Weighted Anderson clusters for the spin-(½, 5/2) Heisenberg dimerized J₁–J₂ chain

Each cell n ∈ ℤ has spins aₙ and bₙ of lengths ½ and 5/2 (ħ = 1), and

H = Σₙ [aₙ·bₙ + 0.5 bₙ·aₙ₊₁ + 2 (aₙ·aₙ₊₁ + bₙ·bₙ₊₁)].

Bound the ground-state energy per cell, e, by sharing each coupling among its copies in a finite cluster, equally and then optimally.

Gaps come from the printed, rounded bounds.

If the translates of K add up to H, then e is at least K's lowest level. All bounds are verified and rounded outwards. On the consecutive sites a₁, b₁, a₂, b₂ (written a₁…b₂), equal shares give

K = (1/2) (a₁·b₁ + a₂·b₂ + b₁·a₂) + 2 (a₁·a₂ + b₁·b₂).

For total spin 0, with a₁ + b₁ of length 2 or 3, the matrix is [[−107/6, −7√35/24], [−7√35/24, −203/12]]. The lowest sectors of K begin at −(139 + 2√51)/8 ≈ −19.1604 for total spin 0 (2 multiplets), −17.496 for 1 (4), −14.802 for 2 (4) and −10.343 for 3 (4). So e ≥ −19.161.

On b₁…b₃, equal shares give

K = (1/2) (a₂·b₂ + a₃·b₃) + (1/4) (b₁·a₂ + b₂·a₃) + 2 a₂·a₃ + b₁·b₂ + b₂·b₃.

The lowest sectors of K begin at −12.470 for total spin ½ (8 multiplets), −14.945 for 3/2 (16), −16.7443 for 5/2 (21) and −14.473 for 7/2 (20). So e ≥ −16.745.

The lowest multiplet has ⟨a₂·b₂⟩ = −0.76 and ⟨a₃·b₃⟩ = −0.89; ⟨b₁·a₂⟩ = 0.671 and ⟨b₂·a₃⟩ = 0.705; ⟨b₁·b₂⟩ = −7.493 and ⟨b₂·b₃⟩ = −7.453. To first order, moving part of a positive coupling to a copy with a higher mean raises the level. Optimizing and rounding gives

K = 0.75 a₂·b₂ + 0.25 a₃·b₃ − 0.25 b₁·a₂ + 0.75 b₂·a₃ + 2 a₂·a₃ + b₁·b₂ + b₂·b₃.

The lowest sectors of K begin at −14.144 for total spin 3/2, −16.7052 for 5/2, −16.288 for 7/2 and −11.991 for 9/2. So e ≥ −16.706. This cluster's −16.702 in the table below uses the shares before rounding.

Matrix-product states of bond dimension χ give e ≤ −15.106 (χ = 2), −15.470 (χ = 4), −15.656 (χ = 8), −15.718 (χ = 16), −15.735 (χ = 32) and −15.739 (χ = 48). For 6 of the 10 clusters tried, picked by their results, the table has the lower bound with equal shares, that level's total spin, and the bound with optimized shares. A gap is the distance to −15.739 as a fraction of |e| ≈ 15.739.

cluster | spins | states | equal shares | total spin | gap | optimized | gap | time
a₁…b₂ | 4 | 144 | −19.161 | 0 | 22% | −19.161 | 22% | 0.02 s
b₁…b₃ | 5 | 864 | −16.745 | 5/2 | 6.4% | −16.702 | 6.1% | 0.07 s
b₁…a₄ | 6 | 1728 | −16.450 | 3 | 4.5% | −16.368 | 4.0% | 0.1 s
a₁…a₄ | 7 | 3456 | −16.567 | 3/2 | 5.3% | −16.363 | 4.0% | 0.2 s
b₁…b₄ | 7 | 10368 | −16.591 | ½ | 5.4% | −16.334 | 3.8% | 0.4 s
a₁…b₄ | 8 | 20736 | −16.632 | 0 | 5.7% | −16.332 | 3.8% | 1 s

So −16.332 ≤ e ≤ −15.739. The lower bound comes from the row a₁…b₄, by a separate certificate that is not printed. On a₁…a₄ optimizing gains 0.204. With the rest kept equal, reweighting aₙ·bₙ alone recovers 55% of the unrounded gain; bₙ·aₙ₊₁ alone, 46%; aₙ·aₙ₊₁ and bₙ·bₙ₊₁ alone, 16% (separate gains need not add up).

On a₁…b₄, the rounded shares below, listed from left to right, prove e ≥ −16.342. This cluster's −16.332 in the table above uses the shares before rounding. At the optimum, some state of the lowest level gives all copies of a term one mean. The means are uncertified.

term | copies' means at equal shares | new shares | common mean at the optimum | trial state
aₙ·bₙ | −1.35, −1.00, −0.89, −1.20 | 0.06, 0.62, 0.45, −0.13 | −1.089 | −1.189
bₙ·aₙ₊₁ | 0.98, 0.76, 0.94 | 0.33, 0.26, −0.09 | 0.955 | 1.015
aₙ·aₙ₊₁ | −0.47, −0.38, −0.54 | 0.79, 1, 0.21 | −0.435 | −0.393
bₙ·bₙ₊₁ | −7.86, −6.87, −7.84 | 0.5, 1, 0.5 | −7.425 | −7.137

Periodic rings have the uncertified energies per cell −10.2025 for 3 cells (above [−16.332, −15.739]) and −16.3312 for 4 (inside).

With coupling J on aₙ·aₙ₊₁ and bₙ·bₙ₊₁, the cluster b₁…b₃ has these rounded best shares. The upper bounds use χ ≤ 16.

J | equal-share bound | shares of aₙ·bₙ | bₙ·aₙ₊₁ | bₙ·bₙ₊₁ | e ≥ | e ≤
0.5 | −4.841 | 0.84, 0.16 | 0.22, 0.28 | 0.24, 0.26 | −4.829 | −4.653
1 | −8.703 | 0.8, 0.2 | 0.05, 0.45 | 0.5, 0.5 | −8.664 | −8.262
3 | −24.914 | 1, 0 | 0, 0.5 | 1.5, 1.5 | −24.885 | −23.262
4 | −33.122 | 1, 0 | 0, 0.5 | 2, 2 | −33.100 | −30.835